Spin conditions in density-matrix bounds: H₂POH with its H1–O–P–H2 dihedral at 180°, (4e, 4o)

The model geometry is Cs, with these bond lengths in Å: P–O 1.67; O–H1 0.96; P–H2, P–H3 1.43. Angles: H2–P–O 99°, H1–O–P 110°. Dihedral: H2–P–O–H1 −133°. From there the two halves turn rigidly about P–O, until the dihedral H1–O–P–H2 is 180°. H is the Coulomb Hamiltonian of 4 electrons in the 4 natural orbitals of a CASSCF/cc-pVDZ solution, averaged equally over triplet and singlet, with 11 inner orbitals kept full. This finite model is defined by its integrals in double precision, and its lower bounds say nothing about the continuum.

Orbitals (main atomic weights; outer means beyond the valence shells):
1: σ(P–O); O 2p 59%, P 3p 22%
2: on P; P 3p 61%, P 3s 21%
3: σ*(P–O); P 3p 64%, O 2p 11%, non-valence 11%
4: partly outer

The determinant Φ with occupations |2110⟩ and unpaired spins up lies at −417.1624 hartree. E is H's lowest triplet eigenvalue, in millihartree (mEh) from there, and −E will be called the correlation energy. How much does each way of imposing the spin tighten the lower bound, and can the bounds order the triplet and the singlet of this H?

Energy bounds are rounded outwards (lower ones down, upper ones up). The gaps and percentages that follow come from the printed numbers, and are rounded up where marked ≤.

⟨H⟩ is linear in the one- and two-electron density matrices (the moments), so its minimum under conditions that every state obeys is a lower bound, here certified in interval arithmetic. The minimizing moments are called the optimum. With annihilators a, occupations n = a†a and their total N, ⟨B†B⟩ ≥ 0 for any linear combination B of monomials aa (D), a†a† (Q) or a†a (G). For aaa (T1) or a†aa (T2), the three-electron terms cancel in ⟨B†B + BB†⟩ ≥ 0. T2′ is ⟨B†B + CC†⟩ ≥ 0, where C is of type a†aa and B adds single annihilators to it.

Full CI (15 triplet functions) gives a state Ψ with the leading weights |2110⟩ 0.990, |0112⟩ 0.0032, |1111⟩ 0.0023, |0121⟩ 0.0015, |1201⟩ 0.00078, |0211⟩ 0.00059 and occupations 1.985, 1.001, 1.001, 0.014. Ψ proves E ≤ −18.151 and is numerically exact, so a lower bound's gap to that is its own slack. The lowest singlet (led by |2200⟩ 0.981, |2020⟩ 0.0092) is at most −198.830 and the lowest quintet (led by |1111⟩ 1.00) is at most 1010.9.

With only ⟨X(N − 4)⟩ = 0, for X = 1 or a†a, every spin is admitted, so the singlet caps the bound at −198.830. ⟨X(S_z − 1)⟩ = 0 admits every S ≥ 1. ⟨S²⟩ = 2 on spin-averaged moments admits mixtures, such as 2/3 singlet and 1/3 quintet (2/3×0 + 1/3×6 = 2). Those trial states give 2/3×(−198.830) + 1/3×1010.9 ≈ 204.4, which is above E, so this mixture does no harm. One can also fix ⟨S²⟩ together with any S_z of the triplet. In the top component, S_z = 1, which is Ψ's and has 3 ↑ and 1 ↓ electrons, ⟨S₋S₊⟩ = 2 − 1×2 = 0, so ⟨XS₊⟩ = 0 as well.

Lower bounds on E, with gaps over the correlation energy:
imposed | moments | DQG | DQG+T1 | DQG+T1+T2′ | seconds | ⟨S²⟩ at DQG
no spin | 86 | −199.1 (997%) | −198.9 (996%) | −198.9 (996%) | 0.02/0.03/0.07 | 0.00
S², averaged | 86 | −19.829 (9.2%) | −18.274 (0.68%) | −18.152 (≤ 0.0056%) | 0.02/0.03/0.1 | 2.00
S_z = 1 alone | 198 | −18.152 (≤ 0.0056%) | −18.152 (≤ 0.0056%) | −18.152 (≤ 0.0056%) | 0.05/0.07/0.2 | 2.00
S², S_z = 0 | 198 | −19.050 (5.0%) | −18.152 (≤ 0.0056%) | −18.152 (≤ 0.0056%) | 0.05/0.06/0.2 | 2.00
S², S_z = 1, S₊ | 198 | −18.152 (≤ 0.0056%) | −18.152 (≤ 0.0056%) | −18.152 (≤ 0.0056%) | 0.04/0.05/0.2 | 2.00

The top component closes 99.9% of the averaged DQG gap. In a true triplet, the projection theorem gives that component's n↑, n↓ = n/2 ± 1/2 ⟨s·S⟩ for an orbital with occupation n and spin s. At the DQG optima (uncertified):
orbital | n↑, n↓ in Ψ | top component | averaged n | averaged ⟨s·S⟩ | implied n↑, n↓
1 | 0.994, 0.991 | 0.994, 0.991 | 1.982 | 0.008 | 0.995, 0.987
2 | 0.999, 0.002 | 0.999, 0.002 | 1.011 | 0.993 | 1.002, 0.009
3 | 0.998, 0.003 | 0.998, 0.003 | 0.991 | 0.991 | 0.991, 0.000
4 | 0.009, 0.005 | 0.009, 0.005 | 0.016 | 0.008 | 0.012, 0.004
No triplet has n₂↑ = 1.002.

With averaged moments, the DQG optimum violates T1, for example on orbitals 1 [σ(P–O)], 2 [on P] and 4 [partly outer]. Take B₁ = a₄↑a₂↑a₁↓ and B₂ = a₄↑a₂↓a₁↑ (braces are anticommutators).
rounded mean of | averaged Ψ | DQG
{B₁†, B₁} = n₁↓n₂↑n₄↑ + (1−n₁↓)(1−n₂↑)(1−n₄↑) = 1 − n₁↓ − n₂↑ − n₄↑ + n₁↓n₂↑ + n₁↓n₄↑ + n₂↑n₄↑ | 0.0012 | 0.0009
{B₂†, B₂} = n₁↑n₂↓n₄↑ + (1−n₁↑)(1−n₂↓)(1−n₄↑) | 0.0017 | 0.0000
{B₁†, B₂} = [n₄↑ + (1−n₄↑)]a†₁↓a†₂↑a₂↓a₁↑ = a†₁↓a†₂↑a₂↓a₁↑ | 0.0000 | 0.0016
In the last column B₂ has a mean square of about zero, which by Cauchy–Schwarz leaves no room for such a cross term. For B = B₁ − B₂, ⟨B†B + BB†⟩ = 0.0009 + 0.0000 − 2×0.0016 = −0.0023, against 0.0029 in the averaged Ψ.

With averaged moments, the DQG optimum violates T2, for example on orbitals 1 [σ(P–O)], 2 [on P], 3 [σ*(P–O)] and 4 [partly outer]. Take B₁ = a†₂↓a₄↑a₁↓, B₂ = a†₃↑a₄↑a₁↑ and B₃ = a†₂↑a₄↑a₁↑.
rounded mean of | averaged Ψ | DQG
{B₁†, B₁} = n₁↓(1−n₂↓)n₄↑ + (1−n₁↓)n₂↓(1−n₄↑) = n₂↓ − n₁↓n₂↓ + n₁↓n₄↑ − n₂↓n₄↑ | 0.0017 | 0.0020
{B₂†, B₂} = n₁↑(1−n₃↑)n₄↑ + (1−n₁↑)n₃↑(1−n₄↑) | 0.0031 | 0.0017
{B₃†, B₃} = n₁↑(1−n₂↑)n₄↑ + (1−n₁↑)n₂↑(1−n₄↑) | 0.0021 | 0.0011
{B₁†, B₂} = −[n₄↑ + (1−n₄↑)]a†₁↓a†₃↑a₂↓a₁↑ = −a†₁↓a†₃↑a₂↓a₁↑ | −0.0007 | −0.0015
{B₁†, B₃} = −[n₄↑ + (1−n₄↑)]a†₁↓a†₂↑a₂↓a₁↑ = −a†₁↓a†₂↑a₂↓a₁↑ | 0.0000 | −0.0016
{B₂†, B₃} = −[n₁↑n₄↑ − (1−n₁↑)(1−n₄↑)]a†₂↑a₃↑ = (1 − n₁↑ − n₄↑)a†₂↑a₃↑ | −0.0011 | −0.0016
For B = B₁ + B₂ + B₃, the last column gives ⟨B†B + BB†⟩ = 0.0020 + 0.0017 + 0.0011 − 2×0.0015 − 2×0.0016 − 2×0.0016 = −0.0046, against 0.0033 in the averaged Ψ.

The singlet is bounded with averaged moments and ⟨S²⟩ = 0. With the top component's bounds and the two trial energies, that encloses its height above the triplet.
conditions | singlet ≥ | at least | at most
DQG | −199.038 | −199.038 − (−18.151) = −180.887 | −198.830 − (−18.152) = −180.678
DQG+T1 | −198.832 | −198.832 − (−18.151) = −180.681 | −198.830 − (−18.152) = −180.678
DQG+T1+T2′ | −198.831 | −198.831 − (−18.151) = −180.680 | −198.830 − (−18.152) = −180.678
DQG proves that the singlet is the lower of the two in these orbitals, and the last rung pins the splitting to a width of 0.002, or 0.0011% of the trial energies' difference.